Two protons and two neutrons in the 0h11/2 shell with pairing and a quadrupole force: bounds on the lowest T = 0 level

Two protons and two neutrons occupy one j = 11/2 orbit, a finite basis of 24 states. In MeV,
H = −5 n₀ − 0.92 n₁ − 0.76 n₂ − 0.53 n₃ − 0.27 n₄ + 0.01 n₅ + 0.26 n₆ + 0.44 n₇ + 0.51 n₈ + 0.4 n₉ + 0.05 n₁₀ − 0.6 n₁₁,
where n_J counts the pairs of angular momentum J = 0, …, 11 (isospin 1 for even J, 0 for odd). The pair energies are those of a quadrupole–quadrupole attraction, rounded, with a further 4 MeV of attraction for J = 0. Bound E, the lowest of the 98 levels with isospin T = 0 and any total spin I.

Bounds are rounded outwards (lower ones down, upper ones up), and the certificate's collected terms down. Gaps and percentages come from the printed numbers.

⟨H⟩ depends only on the mean n_J ≥ 0, so minimizing it under any conditions that every state obeys bounds E from below. There are 4·3/2 = 6 pairs, so E ≥ 6·(−5) = −30. Written as a sum over pairs, T² fixes Y = n₀ + n₂ + n₄ + n₆ + n₈ + n₁₀ at T(T + 1)/2 + 3·4·2/8 = 3. These sum rules give −17.76, at n₀ = 3 and n₁ = 3.

The square of the rank-k multipole operator (k = 1, …, 11) can't be negative. Recoupled into pairs, it is G_k = 4 + 2 Σ R_k(J) n_J ≥ 0, with R_k(J) = −12(−1)^J{11/2 11/2 J; 11/2 11/2 k} (a 6j symbol). The isovector one (k ≥ 1) is G′_k = 12 + 2 (Σ_(J even) − 3 Σ_(J odd)) R_k(J) n_J ≥ 0. The SO(5) quasi-spin Casimir gives n₀ = [(4 − v)(26 − v)/4 + t(t + 1)]/12 at seniority v and reduced isospin t. State counting allows (v, t) = (0, 0), (2, 1) and (4, 0), with n₀ = 13/6, 7/6 and 0, so n₀ ≤ 13/6.

Of these 23 inequalities the minimum violates seven. Each step imposes the violated one that raises the bound most. Only the closest runners-up are named, and bounds come from the unrounded minima.
1. Imposing n₀ ≤ 13/6 gives E ≥ −14.23, at n₀ = 13/6, n₁ = 3 and n₂ = 5/6. In its place, G₇ (which was −3.3) would give −16.18, G₅ (which was −5.5) would give −16.68 and G₃ (which was −7.0) would give −16.83.
2. G₃ = 4 − (6006 n₀ + 4998 n₁ + 3198 n₂ + 1006 n₃ − 1058 n₄ − 2450 n₅ − 2730 n₆ − 1722 n₇ + 294 n₈ + 2358 n₉ + 2574 n₁₀ − 2178 n₁₁)/3003 is −6.21 there. Imposing G₃ ≥ 0 gives E ≥ −13.40, at n₀ = 13/6, n₁ ≈ 0.400, n₂ = 5/6 and n₁₁ ≈ 2.60. In its place, G₅ (which was −3.8) would give −13.48, G₁ (which was −7.7) would give −13.55 and G′₁₁ (which was −8.6) would give −13.69.
3. G′₁ = 12 − (286 n₀ − 834 n₁ + 262 n₂ − 714 n₃ + 206 n₄ − 498 n₅ + 118 n₆ − 186 n₇ − 2 n₈ + 222 n₉ − 154 n₁₀ + 726 n₁₁)/143 is −4.73 there. Imposing G′₁ ≥ 0 gives E ≥ −13.21, at n₀ = 13/6, n₂ ≈ 0.832, n₃ ≈ 0.903, n₄ ≈ 0.00147 and n₁₁ ≈ 2.10. In its place, G₁₁ (which was −0.66) would give −13.29.
4. G₉ = 4 − (646646 n₀ − 167314 n₁ − 260338 n₂ + 253878 n₃ + 35853 n₄ − 249375 n₅ + 250705 n₆ − 144179 n₇ + 53767 n₈ − 12973 n₉ + 1859 n₁₀ − 121 n₁₁)/323323 is −0.372 there. Imposing G₉ ≥ 0 gives E ≥ −13.20, at n₀ = 13/6, n₁ ≈ 0.605, n₂ ≈ 0.317, n₃ ≈ 0.228, n₄ ≈ 0.516 and n₁₁ ≈ 2.17. In its place, G₁₁ (which was −0.68) would give −13.20.
5. G₇ = 4 − (461890 n₀ + 100130 n₁ − 204782 n₂ − 132430 n₃ + 127585 n₄ + 135185 n₅ − 114855 n₆ − 107031 n₇ + 182055 n₈ − 102985 n₉ + 27775 n₁₀ − 3025 n₁₁)/230945 is −0.440 there. Imposing G₇ ≥ 0 gives E ≥ −13.19, at n₀ = 13/6, n₁ ≈ 0.411, n₂ ≈ 0.522, n₃ ≈ 0.396, n₄ ≈ 0.311, n₅ ≈ 0.0584 and n₁₁ ≈ 2.13. In its place, G₅ (which was −0.12) would give −13.19.
6. G₁₁ = 4 − (1352078 n₀ − 1144066 n₁ + 817190 n₂ − 490314 n₃ + 245157 n₄ − 100947 n₅ + 33649 n₆ − 8855 n₇ + 1771 n₈ − 253 n₉ + 23 n₁₀ − n₁₁)/676039 is −0.086 there. Imposing G₁₁ ≥ 0 gives E ≥ −13.16, at n₀ = 13/6, n₁ ≈ 0.464, n₂ ≈ 0.503, n₃ ≈ 0.340, n₄ ≈ 0.256, n₅ ≈ 0.0511, n₆ ≈ 0.0734 and n₁₁ ≈ 2.15.
7. G₅ = 4 − (14586 n₀ + 8466 n₁ − 102 n₂ − 5950 n₃ − 5695 n₄ − 307 n₅ + 4953 n₆ + 4269 n₇ − 2445 n₈ − 5625 n₉ + 4851 n₁₀ − 1089 n₁₁)/7293 is −0.114 there. Imposing G₅ ≥ 0 gives E ≥ −13.15, at n₀ ≈ 2.16, n₁ ≈ 0.451, n₂ ≈ 0.502, n₃ ≈ 0.367, n₄ ≈ 0.303, n₅ ≈ 0.0368, n₆ ≈ 0.0362 and n₁₁ ≈ 2.14.
Now all 23 hold, and n₀ ≤ 13/6 is no longer tight. For a certificate, subtract the conditions with rounded multipliers, collect terms, and give all 6 pairs the lowest coefficient:
H ≥ H − 0.697 G₃ − 0.041 G′₁ − 0.518 G₉ − 0.465 G₇ − 0.611 G₁₁ − 0.149 G₅ − 0.889 (Y − 3)
≥ −7.585 − 0.927 n₀ − 0.927 n₁ − 0.925 n₂ − 0.926 n₃ − 0.926 n₄ − 0.927 n₅ − 0.927 n₆ − 0.381 n₇ + 0.093 n₈ + 0.667 n₉ − 0.128 n₁₀ − 0.926 n₁₁
≥ −7.585 − 6·0.927 ≥ −13.15.
Leaving out one group at a time, the linear program falls to −13.69 without the odd-rank G_k and to −13.16 without the G′_k, and can spare seniority or the even-rank G_k.

Trial states in this sector bound E from above. The one of seniority 0, with n_J ≈ 2.17, 0.12, 0.06, 0.27, 0.12, 0.42, 0.17, 0.58, 0.22, 0.73, 0.27, 0.88, gives E ≤ −10.97. The best T = 0 vector in 256 determinants (20 ms), with n_J ≈ 2.07, 0.22, 0.34, 0.36, 0.14, 0.35, 0.11, 0.34, 0.12, 0.44, 0.21, 1.30, gives E ≤ −11.39. The best vector's excess of 1.76 MeV over −13.15 comes from the certificate's terms (multiplier times value in the unrounded state), led by 1.594·0.437 for n₉ (40%), 0.041·4.63 for G′₁ (11%), 0.546·0.340 for n₇ (11%), 0.799·0.208 for n₁₀ (9%) and 0.518·0.281 for G₉ (8%).

For O of the form a†a†a† (T1) or a†a†a (T2), the three-body terms of O†O + OO† ≥ 0 cancel, which leaves 61 matrix conditions on the n_J, of size ≤ 12. Step 7 violates 19, above all T2 at rank 13/2 and isospin 1/2. That one implies −40 n₀ + 149 n₁ + 11 n₂ + 81 n₃ + 6 n₄ + 87 n₅ + 10 n₆ + 65 n₇ + 22 n₈ + 24 n₉ + 38 n₁₀ − 31 n₁₁ ≥ 0, where step 7 has −45, and this cut alone gives −12.73. With all 61, a minimum (uncertified) has n_J ≈ 2.05, 0.24, 0.40, 0.42, 0.24, 0.31, 0.04, 0.29, 0.00, 0.30, 0.27, 1.43.
conditions | E ≥ | gap | time
sum rules | −17.76 | 57% | <1 ms
linear program | −13.15 | 16% | 3 ms
+ T1 | −13.15 | 16% | 40 ms
+ T2 | −11.65 | 2.3% | 0.1 s
Gaps to the upper bound are shares of the 11.25 MeV of binding below −0.14, the mean energy of all T = 0 states. So −11.65 ≤ E ≤ −11.39 MeV, with the lower bound from the T2 row, whose own certificate isn't printed.

At fixed I, Σ J(J + 1) n_J is fixed too, and each spin gets its own two lower bounds and upper bound. Here are eight of them.
I | levels | linear program | + T1, T2 | E ≤
0 | 4 | −13.10 | −11.65 | −11.39
2 | 7 | −9.24 | −9.07 | −8.06
3 | 3 | −4.37 | −3.82 | −1.59
4 | 9 | −9.25 | −9.00 | −6.89
5 | 5 | −4.30 | −3.73 | −1.26
6 | 10 | −9.12 | −8.88 | −5.91
7 | 6 | −4.13 | −3.61 | −0.94
8 | 10 | −8.92 | −8.71 | −5.44
The lowest T = 0 level lies at or below −11.39. Run on all 19 possible spins, listed or not, the linear program proves that it has I = 0, the least bound among the rest being −9.25 at I = 4.